Rotating before bounding: the XYZ model on a triangle

Each site has a spin ½ with Pauli matrices X, Y, Z, and a string is a product of these. Enclose the lowest eigenvalue E₀ of
  (a) H = −X₁X₂ − 4X₁X₃ − 4X₂X₃ − Y₁Y₂ − Y₁Y₃ − Y₂Y₃ + 2Z₁Z₂ + 2Z₁Z₃ + 2Z₂Z₃
  (b) H = −3X₁X₂ − 3X₁X₃ − 3X₂X₃ − Y₁Y₂ − Y₁Y₃ − Y₂Y₃ + 4Z₁Z₂ + 4Z₁Z₃ + 4Z₂Z₃
  (c) H = −2X₁X₂ − 2X₁X₃ − 2X₂X₃ − Y₁Y₂ − Y₁Y₃ − Y₂Y₃ + 2Z₁Z₂ + 2Z₁Z₃ + 2Z₂Z₃

Bounds, including intermediate ones, are rounded outwards (lower ones down, upper ones up). Percentages come from the rounded numbers as printed.

(a) A sum Σ aP of mutually anticommuting strings squares to Σ a², so it is at least −√(Σ a²). Splitting the terms into such groups,
  −X₁X₂ + 2Z₁Z₃ − Y₂Y₃ ≥ −√(1 + 4 + 1) = −√6
  2Z₁Z₂ − 4X₂X₃ − Y₁Y₃ ≥ −√(4 + 16 + 1) = −√21
  −Y₁Y₂ − 4X₁X₃ + 2Z₂Z₃ ≥ −√(1 + 16 + 4) = −√21
and E₀ ≥ −√6 − 2√21 ≥ −11.6147.

A unitary U = exp(iθG/2) keeps the spectrum but changes this bound, so G and θ can be chosen to improve it. A string P that anticommutes with G becomes U†PU = cP + i·sPG, where c = cos θ and s = sin θ. G = Z₁X₂Y₃ with c = 0.96, s = −0.28 sends
  −X₁X₂ → −0.96X₁X₂ + 0.28Y₁Y₃, −4X₂X₃ → −3.84X₂X₃ − 1.12Z₁Z₃, −Y₁Y₃ → −0.96Y₁Y₃ − 0.28X₁X₂, −Y₂Y₃ → −0.96Y₂Y₃ + 0.28Z₁Z₂, 2Z₁Z₂ → 1.92Z₁Z₂ + 0.56Y₂Y₃, 2Z₁Z₃ → 1.92Z₁Z₃ − 0.56X₂X₃
and gives H′ = −1.24X₁X₂ − 0.68Y₁Y₃ − 4X₁X₃ − 4.4X₂X₃ + 0.8Z₁Z₃ − Y₁Y₂ − 0.4Y₂Y₃ + 2.2Z₁Z₂ + 2Z₂Z₃.

Grouping again,
  −1.24X₁X₂ + 0.8Z₁Z₃ − 0.4Y₂Y₃ ≥ −1.529
  2.2Z₁Z₂ − 4.4X₂X₃ − 0.68Y₁Y₃ ≥ −4.967
  −Y₁Y₂ − 4X₁X₃ + 2Z₂Z₃ ≥ −4.583
so E₀ ≥ −11.079.

For an upper bound, use the original H and take the state (unnormalized, with Z = 1 on ↑):
  2|↑↑↑⟩ − 3|↑↑↓⟩ − 3|↑↓↑⟩ + 6|↑↓↓⟩ − 3|↓↑↑⟩ + 6|↓↑↓⟩ + 7|↓↓↑⟩ − |↓↓↓⟩ on sites 1, 2 and 3, with ⟨X₁X₂⟩ = 124/153, ⟨X₁X₃⟩ = ⟨X₂X₃⟩ = 44/51, ⟨Y₁Y₂⟩ = 56/153, ⟨Y₁Y₃⟩ = ⟨Y₂Y₃⟩ = 8/17, ⟨Z₁Z₂⟩ = −3/17, ⟨Z₁Z₃⟩ = ⟨Z₂Z₃⟩ = −53/153
This gives ⟨H⟩ = −124/153 − 4·(44/51) − 4·(44/51) − 56/153 − 8/17 − 8/17 + 2·(−3/17) + 2·(−53/153) + 2·(−53/153) = −1646/153 ≤ −10.7581.

Hence −11.079 ≤ E₀ ≤ −10.7581, a gap of 3.0% of the trial energy's depth below the spectrum's mean (at 0). Numerically (uncertified) E₀ ≈ −10.7727, so the lower bound has 95% of the slack.

(b) Grouping the terms,
  −3X₁X₂ + 4Z₁Z₃ − Y₂Y₃ ≥ −√(9 + 16 + 1) = −√26
  4Z₁Z₂ − 3X₂X₃ − Y₁Y₃ ≥ −√(16 + 9 + 1) = −√26
  −Y₁Y₂ − 3X₁X₃ + 4Z₂Z₃ ≥ −√(1 + 9 + 16) = −√26
and E₀ ≥ −3√26 ≥ −15.2971.

G = Y₁Z₂X₃ with c = 0.6, s = −0.8 sends
  −3X₁X₃ → −1.8X₁X₃ − 2.4Z₁Z₂, −3X₂X₃ → −1.8X₂X₃ + 2.4Y₁Y₂, −Y₁Y₂ → −0.6Y₁Y₂ − 0.8X₂X₃, −Y₁Y₃ → −0.6Y₁Y₃ + 0.8Z₂Z₃, 4Z₁Z₂ → 2.4Z₁Z₂ − 3.2X₁X₃, 4Z₂Z₃ → 2.4Z₂Z₃ + 3.2Y₁Y₃
and gives H′ = −3X₁X₂ − 5X₁X₃ − 2.6X₂X₃ + 1.8Y₁Y₂ + 2.6Y₁Y₃ + 3.2Z₂Z₃ − Y₂Y₃ + 4Z₁Z₃.
G = Z₁X₂Y₃ with c = 0.6, s = −0.8 sends
  −3X₁X₂ → −1.8X₁X₂ + 2.4Y₁Y₃, −2.6X₂X₃ → −1.56X₂X₃ − 2.08Z₁Z₃, 2.6Y₁Y₃ → 1.56Y₁Y₃ + 2.08X₁X₂, −Y₂Y₃ → −0.6Y₂Y₃ + 0.8Z₁Z₂, 4Z₁Z₃ → 2.4Z₁Z₃ − 3.2X₂X₃
and gives H″ = 0.28X₁X₂ + 3.96Y₁Y₃ − 5X₁X₃ − 4.76X₂X₃ + 0.32Z₁Z₃ + 1.8Y₁Y₂ + 3.2Z₂Z₃ − 0.6Y₂Y₃ + 0.8Z₁Z₂.

Grouping again,
  0.28X₁X₂ + 0.32Z₁Z₃ − 0.6Y₂Y₃ ≥ −0.736
  0.8Z₁Z₂ − 4.76X₂X₃ + 3.96Y₁Y₃ ≥ −6.244
  1.8Y₁Y₂ − 5X₁X₃ + 3.2Z₂Z₃ ≥ −6.204
so E₀ ≥ −13.184.

For an upper bound, use the original H and take the state:
  4|↑↑↓⟩ + 4|↑↓↑⟩ − |↑↓↓⟩ + 4|↓↑↑⟩ − |↓↑↓⟩ − |↓↓↑⟩ + |↓↓↓⟩ on sites 1, 2 and 3, with ⟨X₁X₂⟩ = ⟨X₁X₃⟩ = ⟨X₂X₃⟩ = 21/26, ⟨Y₁Y₂⟩ = ⟨Y₁Y₃⟩ = ⟨Y₂Y₃⟩ = 1/2, ⟨Z₁Z₂⟩ = ⟨Z₁Z₃⟩ = ⟨Z₂Z₃⟩ = −4/13
This gives ⟨H⟩ = −3·(21/26) − 3·(21/26) − 3·(21/26) − 1/2 − 1/2 − 1/2 + 4·(−4/13) + 4·(−4/13) + 4·(−4/13) = −162/13 ≤ −12.4615.

Hence −13.184 ≤ E₀ ≤ −12.4615, a gap of 5.8% of the trial energy's depth below the spectrum's mean (at 0). Numerically E₀ ≈ −12.4900, so the lower bound has 96% of the slack.

(c) Grouping the terms,
  −2X₁X₂ + 2Z₁Z₃ − Y₂Y₃ ≥ −√(4 + 4 + 1) = −3
  2Z₁Z₂ − 2X₂X₃ − Y₁Y₃ ≥ −√(4 + 4 + 1) = −3
  −Y₁Y₂ − 2X₁X₃ + 2Z₂Z₃ ≥ −√(1 + 4 + 4) = −3
and E₀ ≥ −9.

G = Y₁Z₂X₃ with c = 0.6, s = −0.8 sends
  −2X₁X₃ → −1.2X₁X₃ − 1.6Z₁Z₂, −2X₂X₃ → −1.2X₂X₃ + 1.6Y₁Y₂, −Y₁Y₂ → −0.6Y₁Y₂ − 0.8X₂X₃, −Y₁Y₃ → −0.6Y₁Y₃ + 0.8Z₂Z₃, 2Z₁Z₂ → 1.2Z₁Z₂ − 1.6X₁X₃, 2Z₂Z₃ → 1.2Z₂Z₃ + 1.6Y₁Y₃
and gives H′ = −2X₁X₂ − 2.8X₁X₃ − 0.4Z₁Z₂ − 2X₂X₃ + Y₁Y₂ + Y₁Y₃ + 2Z₂Z₃ − Y₂Y₃ + 2Z₁Z₃.
G = Z₁X₂Y₃ with c = 0.6, s = −0.8 sends
  −2X₁X₂ → −1.2X₁X₂ + 1.6Y₁Y₃, −0.4Z₁Z₂ → −0.24Z₁Z₂ − 0.32Y₂Y₃, −2X₂X₃ → −1.2X₂X₃ − 1.6Z₁Z₃, Y₁Y₃ → 0.6Y₁Y₃ + 0.8X₁X₂, −Y₂Y₃ → −0.6Y₂Y₃ + 0.8Z₁Z₂, 2Z₁Z₃ → 1.2Z₁Z₃ − 1.6X₂X₃
and gives H″ = −0.4X₁X₂ + 2.2Y₁Y₃ − 2.8X₁X₃ + 0.56Z₁Z₂ − 0.92Y₂Y₃ − 2.8X₂X₃ − 0.4Z₁Z₃ + Y₁Y₂ + 2Z₂Z₃.

Grouping again,
  −0.4X₁X₂ − 0.4Z₁Z₃ − 0.92Y₂Y₃ ≥ −1.08
  0.56Z₁Z₂ − 2.8X₂X₃ + 2.2Y₁Y₃ ≥ −3.605
  Y₁Y₂ − 2.8X₁X₃ + 2Z₂Z₃ ≥ −3.584
so E₀ ≥ −8.269.

For an upper bound, use the original H and take the state:
  4|↑↑↓⟩ + 4|↑↓↑⟩ − |↑↓↓⟩ + 4|↓↑↑⟩ − |↓↑↓⟩ − |↓↓↑⟩ + |↓↓↓⟩ on sites 1, 2 and 3, with ⟨X₁X₂⟩ = ⟨X₁X₃⟩ = ⟨X₂X₃⟩ = 21/26, ⟨Y₁Y₂⟩ = ⟨Y₁Y₃⟩ = ⟨Y₂Y₃⟩ = 1/2, ⟨Z₁Z₂⟩ = ⟨Z₁Z₃⟩ = ⟨Z₂Z₃⟩ = −4/13
This gives ⟨H⟩ = −2·(21/26) − 2·(21/26) − 2·(21/26) − 1/2 − 1/2 − 1/2 + 2·(−4/13) + 2·(−4/13) + 2·(−4/13) = −213/26 ≤ −8.1923.

Hence −8.269 ≤ E₀ ≤ −8.1923, a gap of 0.94% of the trial energy's depth below the spectrum's mean (at 0). Numerically E₀ ≈ −8.2111, so the lower bound has 75% of the slack.